Closed-form bounds for a 4×4 torus in the Hubbard model

The 16 sites have one orbital each, and the 32 bonds are 1–2–3–4, 5–6–7–8, 9–10–11–12, 13–14–15–16, 1–4, 1–5, 1–13, 2–6, 2–14, 3–7, 3–15, 4–8, 4–16, 5–8, 5–9, 6–10, 7–11, 8–12, 9–12, 9–13, 10–14, 11–15, 12–16 and 13–16. The Hamiltonian is H = −t Σ hᵢⱼ + U Σ nᵢ↑nᵢ↓, where hᵢⱼ = Σσ (c†ᵢσ cⱼσ + h.c.) hops along a bond. Here t = 1 and U = 12, so energies are in units of t.

We bracket E₀, the lowest energy of this finite lattice model with 16 electrons, from the bond graph and its spectrum. Working figures are rounded, while bounds come from interval arithmetic.

Bounds are rounded outwards (lower ones down, upper ones up), and working figures to the nearest. Gaps and percentages come from the printed bounds.

The graph is bipartite, with the eight sites 1, 3, 6, 8, 9, 11, 14 and 16 on one sublattice and eight on the other, so by Lieb's theorem the ground state has spin 0. Its adjacency matrix A has six zero eigenvalues, and the others are ±x, where y = x² solves y⁵ − 32y⁴ + 352y³ − 1792y² + 4352y − 4096 = 0. So x = 4 and 2 (four times). Dropping the repulsion gives E₀ ≥ −2Σx ≥ −24.000.

At half filling the repulsion equals 6Σ(nᵢ − 1)². Give each site all of its repulsion and half of each hop. Its d neighbours act as one orbital with hopping √d/2, so that star's lowest energy is 3 − √(9 + d). With 16 of degree 4, E₀ ≥ −16×0.6056 = −9.6896.

Langer and Mattis's bound splits H − 48 by spin, into two copies of Tσ + 3Σsᵢ(nᵢσ − ½), where Tσ is one spin's hopping and sᵢ = 2nᵢ,−σ − 1 = ±1 is conserved. With s the diagonal matrix of those signs, each is at least −½tr√(A² + 9 − 3(As + sA)). Changing sign on one sublattice reverses only the last term, so by concavity it can be dropped:
E₀ ≥ 48 − tr√(A² + 9) ≈ 48 − 2(5.0000 + 4×3.6056) − 6×3 = −8.8448, and the certified bound is E₀ ≥ −8.845.

For upper bounds, let the two spins fill the negative levels of −A with opposite staggered potentials ±Δ. At Δ = 5.7, with ω = √(x² + Δ²), each eigenvalue ±x contributes −x²/ω to the hopping energy and Δ/ω to the total staggered moment.

x | eigenvalues | ω | x²/ω | Δ/ω
4.00000 | 2 | 6.96348 | 2.29770 | 0.81856
2.00000 | 8 | 6.04070 | 0.66217 | 0.94360
0.00000 | 6 | 5.70000 | 0.00000 | 1.00000

The hopping energy is −9.89276, and the moment per site is m = 0.949120. Each site's double occupancy is (1 − mᵢ²)/4, and uneven moments only lower the total, so this spin-density wave's repulsion is at most 48(1 − m²) ≈ 4.76022, and E₀ ≤ −5.132.

A product of singlets puts the two-electron ground state on 1–13, 2–14, 3–15, 4–16, 5–9, 6–10, 7–11 and 8–12 (6 − √40 = −0.3246 each). The other 24 bonds average to zero, so E₀ ≤ −2.596.

With the spin-density wave, −8.845 ≤ E₀ ≤ −5.132, a gap of 72% of that state's binding energy from separate sites. Redoing the closed-form constructions at other U gives:

U | E₀ ≥ | ≤ spin-density wave | ≤ product of singlets | gap to the best of these
0.5 | −22.786 | −22.302 | −14.124 | 2.2%
1 | −21.641 | −20.653 | −12.492 | 4.8%
2 | −19.555 | −17.555 | −9.888 | 11%
4 | −16.135 | −12.566 | −6.627 | 28%
8 | −11.572 | −7.389 | −3.777 | 57%
16 | −7.091 | −3.911 | −1.969 | 81%